Kerr modes with pair creation on a star with three arms

The a are boson annihilation operators, with no limit on the numbers n = a†a. Enclose the lowest eigenvalue E₀ of
  (a) H = 2a₁†a₁ + 2a₂†a₂ + 2a₃†a₃ + 2a₄†a₄ + a₁†²a₁² + 2a₂†²a₂² + 2a₃†²a₃² + 2a₄†²a₄² − (4a₁a₂ + 4a₁a₃ + 4a₁a₄ + 6a₁² + 3a₂² + 3a₃² + 3a₄² + h.c.)
  (b) H = 6a₁†a₁ + 4a₂†a₂ − 8a₃†a₃ + 4a₄†a₄ + 2a₁†²a₁² + a₂†²a₂² + 2a₃†²a₃² + a₄†²a₄² − (3a₁a₂ + 3a₁a₃ + 3a₁a₄ + 12a₂² + 8a₃² + 12a₄² + h.c.)
  (c) H = −8a₁†a₁ − 8a₂†a₂ − 8a₃†a₃ − 8a₄†a₄ + 2a₁†²a₁² + a₂†²a₂² + a₃†²a₃² + a₄†²a₄² − (a₁a₂ + 2a₁a₃ + 2a₁a₄ + 12a₁² + 6a₂² + 6a₃² + 6a₄² + h.c.)
  (d) H = 4a₁†a₁ + 4a₂†a₂ + 4a₃†a₃ + 4a₄†a₄ + 3a₁†²a₁² + 2a₂†²a₂² + 2a₃†²a₃² + 2a₄†²a₄² − (4a₁a₂ + 4a₁a₃ + 4a₁a₄ + 12a₁² + 12a₂² + 12a₃² + 12a₄² + h.c.)

Bounds are rounded outwards (lower ones down, upper ones up). Percentages come from the rounded numbers as printed.

(a) With |A|² = A†A, put each term that changes the n's into a square:
  (2/3)|2a₁ − 3a₂†|² = 6 + (8/3)a₁†a₁ + 6a₂†a₂ − (4a₁a₂ + h.c.)
  (2/3)|2a₁ − 3a₃†|² = 6 + (8/3)a₁†a₁ + 6a₃†a₃ − (4a₁a₃ + h.c.)
  (2/3)|2a₁ − 3a₄†|² = 6 + (8/3)a₁†a₁ + 6a₄†a₄ − (4a₁a₄ + h.c.)
  (2/3)|−9 + a₁²|² = 54 + (2/3)a₁†²a₁² − (6a₁² + h.c.)
  (3/10)|−5 + 2a₂²|² = 15/2 + (6/5)a₂†²a₂² − (3a₂² + h.c.)
  (3/10)|−5 + 2a₃²|² = 15/2 + (6/5)a₃†²a₃² − (3a₃² + h.c.)
  (3/10)|−5 + 2a₄²|² = 15/2 + (6/5)a₄†²a₄² − (3a₄² + h.c.)
Since a†²a² = n(n − 1), what is left is −189/2 and a function of each whole number n:
  (1/3)n₁(n₁ − 1) − 6n₁ ≥ −30, at n₁ = 9
  (4/5)n₂(n₂ − 1) − 4n₂ ≥ −36/5, at n₂ = 3
  (4/5)n₃(n₃ − 1) − 4n₃ ≥ −36/5, at n₃ = 3
  (4/5)n₄(n₄ − 1) − 4n₄ ≥ −36/5, at n₄ = 3
The squares are nonnegative, so adding all this gives E₀ ≥ −1461/10 = −146.1.

For an upper bound, take coherent states with α = (3, 1.6, 1.6, 1.6), which replace each a and a† by its α. Then ⟨H⟩ = 2·9 + 2·2.56 + 2·2.56 + 2·2.56 + 81 + 2·6.5536 + 2·6.5536 + 2·6.5536 − 8·4.8 − 8·4.8 − 8·4.8 − 12·9 − 6·2.56 − 6·2.56 − 6·2.56 = −115.5984.

Hence −146.1 ≤ E₀ ≤ −115.5984, a gap of 26% of the trial energy's depth below the vacuum (at 0).

(b) Take
  (1/4)|3a₁ − 4a₂†|² = 4 + (9/4)a₁†a₁ + 4a₂†a₂ − (3a₁a₂ + h.c.)
  (1/2)|3a₁ − 2a₃†|² = 2 + (9/2)a₁†a₁ + 2a₃†a₃ − (3a₁a₃ + h.c.)
  3|a₁ − a₄†|² = 3 + 3a₁†a₁ + 3a₄†a₄ − (3a₁a₄ + h.c.)
  |−12 + a₂²|² = 144 + a₂†²a₂² − (12a₂² + h.c.)
  (8/7)|−7 + a₃²|² = 56 + (8/7)a₃†²a₃² − (8a₃² + h.c.)
  |−12 + a₄²|² = 144 + a₄†²a₄² − (12a₄² + h.c.)
What is left is −353 and
  2n₁(n₁ − 1) − (15/4)n₁ ≥ −15/4, at n₁ = 1
  nothing on site 2
  (6/7)n₃(n₃ − 1) − 10n₃ ≥ −240/7, at n₃ = 6
  n₄ ≥ 0, at n₄ = 0
So E₀ ≥ −391.0358.

For an upper bound, take coherent states with α = (1.6, 3.2, 2.6, 3.2). Then ⟨H⟩ = 6·2.56 + 4·10.24 − 8·6.76 + 4·10.24 + 2·6.5536 + 104.8576 + 2·45.6976 + 104.8576 − 6·5.12 − 6·4.16 − 6·5.12 − 24·10.24 − 16·6.76 − 24·10.24 = −328.6624.

Hence −391.0358 ≤ E₀ ≤ −328.6624, a gap of 19% of the trial energy's depth below the vacuum (at 0).

(c) Take
  |a₁ − a₂†|² = 1 + a₁†a₁ + a₂†a₂ − (a₁a₂ + h.c.)
  2|a₁ − a₃†|² = 2 + 2a₁†a₁ + 2a₃†a₃ − (2a₁a₃ + h.c.)
  2|a₁ − a₄†|² = 2 + 2a₁†a₁ + 2a₄†a₄ − (2a₁a₄ + h.c.)
  (4/3)|−9 + a₁²|² = 108 + (4/3)a₁†²a₁² − (12a₁² + h.c.)
  (6/11)|−11 + a₂²|² = 66 + (6/11)a₂†²a₂² − (6a₂² + h.c.)
  (6/11)|−11 + a₃²|² = 66 + (6/11)a₃†²a₃² − (6a₃² + h.c.)
  (6/11)|−11 + a₄²|² = 66 + (6/11)a₄†²a₄² − (6a₄² + h.c.)
What is left is −311 and
  (2/3)n₁(n₁ − 1) − 13n₁ ≥ −70, at n₁ = 10
  (5/11)n₂(n₂ − 1) − 9n₂ ≥ −540/11, at n₂ = 10
  (5/11)n₃(n₃ − 1) − 10n₃ ≥ −60, at n₃ = 11
  (5/11)n₄(n₄ − 1) − 10n₄ ≥ −60, at n₄ = 11
So E₀ ≥ −6051/11 ≥ −550.0910.

For an upper bound, take coherent states with α = (3, 3, 3.5, 3.5). Then ⟨H⟩ = −8·9 − 8·9 − 8·12.25 − 8·12.25 + 2·81 + 81 + 150.0625 + 150.0625 − 2·9 − 4·10.5 − 4·10.5 − 24·9 − 12·9 − 12·12.25 − 12·12.25 = −516.875.

Hence −550.0910 ≤ E₀ ≤ −516.875, a gap of 6.4% of the trial energy's depth below the vacuum (at 0).

(d) Take
  4|a₁ − a₂†|² = 4 + 4a₁†a₁ + 4a₂†a₂ − (4a₁a₂ + h.c.)
  4|a₁ − a₃†|² = 4 + 4a₁†a₁ + 4a₃†a₃ − (4a₁a₃ + h.c.)
  4|a₁ − a₄†|² = 4 + 4a₁†a₁ + 4a₄†a₄ − (4a₁a₄ + h.c.)
  (6/11)|−11 + 2a₁²|² = 66 + (24/11)a₁†²a₁² − (12a₁² + h.c.)
  2|−6 + a₂²|² = 72 + 2a₂†²a₂² − (12a₂² + h.c.)
  2|−6 + a₃²|² = 72 + 2a₃†²a₃² − (12a₃² + h.c.)
  2|−6 + a₄²|² = 72 + 2a₄†²a₄² − (12a₄² + h.c.)
What is left is −294 and
  (9/11)n₁(n₁ − 1) − 8n₁ ≥ −260/11, at n₁ = 5
  nothing on site 2
  nothing on site 3
  nothing on site 4
So E₀ ≥ −3494/11 ≥ −317.6364.

For an upper bound, take coherent states with α = (2.5, 2.5, 2.5, 2.5). Then ⟨H⟩ = 4·6.25 + 4·6.25 + 4·6.25 + 4·6.25 + 3·39.0625 + 2·39.0625 + 2·39.0625 + 2·39.0625 − 8·6.25 − 8·6.25 − 8·6.25 − 24·6.25 − 24·6.25 − 24·6.25 − 24·6.25 = −298.4375.

Hence −317.6364 ≤ E₀ ≤ −298.4375, a gap of 6.4% of the trial energy's depth below the vacuum (at 0).